The best shape of cluster for the two-orbital Kanamori model on the cubic lattice of columnar dimers at n = 2

Spin-½ electrons move on an infinite three-dimensional lattice with sites A and B in each cell. Each site i also has a second orbital, labelled i′. Each cell's bonds, with the far end's cell offset in brackets, are of three types:
  α (dimers): A–B, with t = 1, t′ = 0.5
  β (between dimers): B–A(1,0,0), with t = 0.7, t′ = 0.35
  γ (between dimers): A–A(0,1,0), B–B(0,1,0), A–A(0,0,1), B–B(0,0,1), with t = 0.7, t′ = 0.35
Each site has six bonds.

  H = Σ_bonds [−t T_ij − t′ T_i′j′] + Σ_sites [(U/2) q_i² + (U₂/2) q_i′² + ε′ q_i′ + U′ q_i q_i′ − J_H(2 S_i·S_i′ + (1/2) q_i q_i′ − P_ii′)],

with T_ij = Σ_σ (c†_iσ c_jσ + h.c.), q_i = n_i − 1, S_i the spin at i and P_ij = c†_i↑ c†_i↓ c_j↓ c_j↑ + h.c. Here U = 8, U₂ = 8, ε′ = 1, U′ = 4 and J_H = 2. There are n = 2 electrons per site, or 4 per cell, and e is the ground-state energy per site.

Which of these clusters of four sites gives the highest lower bound on e? Sites are named by position, so B100 is site B of cell (1,0,0).
  (a) A000 B000 A001 A100
  (b) A010 B010 A100 A110
  (c) A000 B000 B001 A101
  (d) A000 B000 B001 A100

Bounds are rounded outwards (lower ones down, upper ones up). Gaps come from the printed numbers.

Averaging a ground state over the lattice's symmetries keeps its energy and gives equivalent terms equal means. All sites are equivalent. So if a cluster operator h has the same total coefficient, for each type of term, as one cell of H − μ Σ (q_i + q_i′), then 2e = ⟨h⟩, which is at least the lowest level λ of h over all sectors of particle number and Sᶻ. Each bound has its own best μ, and a cluster's means refer to a mixture of the lowest states of h with the right density. A cell has one α bond, one β bond and four γ bonds, so with the sites numbered as listed, equal weights are:
cluster | bonds | shape | weight of a bond (α, β, γ) | of a site
(a) | α 12, β 24, γ 13 | path | 1, 1, 4 | 1/2
(b) | α 12, β 24, γ 34 | path | 1, 1, 4 | 1/2
(c) | α 12, β 34, γ 23 | path | 1, 1, 4 | 1/2
(d) | α 12, β 24, γ 23 | star | 1, 1, 4 | 1/2

Upper bounds come from trial states. Uncorrelated sites, filled at random so as to minimize just the on-site terms, have energy −1. A Hartree–Fock state in a doubled cell (local spins up to 0.49 per orbital, hardly any net spin) gives e ≤ −1.4114. Separate rods holding 13/24 of the bonds, in matrix-product states of bond dimension 50, give e ≤ −1.2778. A gap is the distance from a lower bound to −1.4114, relative to the energy −1 + 1.4114 = 0.4114 gained over the uncorrelated sites.

Each bound is at its best μ. N lists the particle numbers in one optimal mixture, with uncertified probabilities.
cluster | equal weights | optimized weights | gap | N | seconds
(a) | −3.6314 | −3.2235 | 440% | 8 (0.99), others (0.01) | 31
(b) | −3.7569 | −3.5007 | 508% | 8 (0.999), others (0.001) | 73
(c) | −3.5186 | −2.7400 | 323% | 7 (0.007), 8 (0.987), 9 (0.006) | 31
(d) | −3.5081 | −2.6035 | 290% | 7 (0.02), 8 (0.96), 9 (0.02) | 300

Cluster (d) is best either way. Reweighting helps (d) most, by 0.9046.

The weights of (b), at μ = 0.84, round to
  h = −T_12 − 0.5 T_1′2′ − 0.7 T_24 − 0.35 T_2′4′ − 2.8 T_34 − 1.4 T_3′4′ + 0.06 P_11′ + 0.99 P_22′ + 0.91 P_33′ + 2.04 P_44′ + 0.82 S_1·S_1′ − 2.94 S_2·S_2′ − 0.78 S_3·S_3′ − 5.1 S_4·S_4′ − 0.12 q_1² + 2.24 q_2² + 1.67 q_3² + 4.21 q_4² − 0.12 q_1′² + 2.24 q_2′² + 1.38 q_3′² + 4.5 q_4′² + 0.09 q_1 q_1′ + 1.5 q_2 q_2′ + 1.5 q_3 q_3′ + 2.91 q_4 q_4′ + 0.01 q_2′ + 0.15 q_3′ + 0.16 q_4′ − 0.38 q_1 − 0.38 q_2 − 0.46 q_3 − 0.46 q_4.
With 0, 1, 2, … electrons the lowest levels are about 23.36, 14.25, 7.68, 2.82, −1.16, −4.27, −6.07, −7.000, −7.004, −7.005, −6.83, −4.74, −2.03, 1.55, 5.56, 12.45, 20.64. The proved minimum gives e ≥ −7.0052/2 = −3.5026. A separate certificate, not shown, has less rounded coefficients, and its own minimum over all particle numbers gives −3.5007.

The weights of (c), at μ = 0.44, round to
  h = −T_12 − 0.5 T_1′2′ − 0.7 T_34 − 0.35 T_3′4′ − 2.8 T_23 − 1.4 T_2′3′ + 0.03 P_11′ + 2.15 P_22′ + 1.82 P_33′ − 0.26 S_1·S_1′ − 4.49 S_2·S_2′ − 3.25 S_3·S_3′ + 0.24 q_1² + 4.22 q_2² + 3.5 q_3² + 0.04 q_4² + 0.09 q_1′² + 4.38 q_2′² + 3.47 q_3′² + 0.06 q_4′² + 0.22 q_1 q_1′ + 3.09 q_2 q_2′ + 2.71 q_3 q_3′ − 0.02 q_4 q_4′ + 0.08 q_1′ + 0.5 q_2′ + 0.47 q_3′ + 0.07 q_4′ − 0.14 q_1 − 0.31 q_2 − 0.29 q_3 − 0.14 q_4.
The levels are about 21.76, 11.76, 4.40, −0.99, −4.46, −5.11, −5.444, −5.478, −5.485, −5.482, −5.34, −5.12, −4.72, −0.32, 4.88, 12.84, 22.24. The proved minimum gives e ≥ −5.4846/2 = −2.7423. A separate certificate with less rounded coefficients gives −2.7400.

For (d), at μ = 0.33, h is the sum over rows of the coefficient times the average of the operators.
operators | equal share | mean at equal shares (uncertified) | optimized coefficient, rounded
q_i², total 8:
  q_1² | 1/4 | 0.03 | 0
  q_2² | 1/4 | 0.34 | 6.08
  q_3² | 1/4 | 0.32 | 1.92
  q_4² | 1/4 | 0.02 | 0
q_i′², total 8:
  q_1′² | 1/4 | 0.01 | 0
  q_2′² | 1/4 | 0.22 | 6.01
  q_3′² | 1/4 | 0.21 | 1.99
  q_4′² | 1/4 | 0.01 | 0
q_i q_i′, total 6:
  q_1 q_1′ | 1/4 | −0.0003 | 0
  q_2 q_2′ | 1/4 | −0.04 | 4.12
  q_3 q_3′ | 1/4 | −0.04 | 1.88
  q_4 q_4′ | 1/4 | −0.00008 | 0
S_i·S_i′, total −8:
  S_1·S_1′ | 1/4 | 0.24 | 0
  S_2·S_2′ | 1/4 | 0.08 | −7.33
  S_3·S_3′ | 1/4 | 0.09 | −0.67
  S_4·S_4′ | 1/4 | 0.24 | 0
P_ii′, total 4:
  P_11′ | 1/4 | −0.0002 | 0
  P_22′ | 1/4 | −0.02 | 2.82
  P_33′ | 1/4 | −0.02 | 1.18
  P_44′ | 1/4 | −0.00005 | 0
q_i′, total 1.34:
  q_1′ | 1/4 | −0.00002 | 0
  q_2′ | 1/4 | −0.0004 | 0.75
  q_3′ | 1/4 | −0.0003 | 0.59
  q_4′ | 1/4 | −0.00001 | 0
q_i, total −0.66:
  q_1 | 1/4 | 0.00003 | 0
  q_2 | 1/4 | 0.0004 | −0.37
  q_3 | 1/4 | 0.0003 | −0.29
  q_4 | 1/4 | 0.00001 | 0
The terms that leave no choice add −T_12 − 0.5 T_1′2′ − 0.7 T_24 − 0.35 T_2′4′ − 2.8 T_23 − 1.4 T_2′3′.
The levels are about 21.32, 9.60, 1.69, −3.20, −5.15, −5.203, −5.207, −5.207, −5.207, −5.207, −5.207, −5.187, −5.162, −2.10, 2.28, 11.48, 22.68. The proved minimum gives e ≥ −5.2070/2 = −2.6035. Equal weights let ⟨q_2²⟩ exceed ⟨q_4²⟩ by 0.32, and the optimum brings both to about 0.20.

The gap 1.1921 of (d) splits among the terms of H by the difference of their uncertified means:
term | coefficient per site | mean in the bound | in the best trial state | part of the gap
T_ij on α bonds | −0.5 | 0.44790 | 0.36686 | 0.0405
T_ij on β bonds | −0.35 | 0.31399 | 0.25387 | 0.0210
T_ij on γ bonds | −1.4 | 1.35823 | 0.25167 | 1.5492
T_i′j′ on γ bonds | −0.7 | 0.97802 | 0.13699 | 0.5887
q_i² | 4 | 0.19576 | 0.05939 | −0.5455
q_i′² | 4 | 0.08997 | 0.01692 | −0.2922
q_i q_i′ | 3 | −0.01446 | 0.00000 | 0.0434
S_i·S_i′ | −4 | 0.16501 | 0.23068 | −0.2627
P_ii′ | 2 | −0.00936 | 0.00000 | 0.0187
Three smaller terms, not listed, make up 0.0309. These approximate parts add up to 1.1920.

Two shapes can share H, each adding its own λ. Pairing (d) with (c) gains nothing at this precision. No other pair was tried.

Result: −2.6035 ≤ e ≤ −1.4114, a gap of 290%. The lower bound comes from cluster (d), as worked above.

With U, U₂, U′ and J_H tripled, the optimized bounds become (a) −3.7915, (b) −3.9126, (c) −3.5860 and (d) −3.5435, so the lead is unchanged.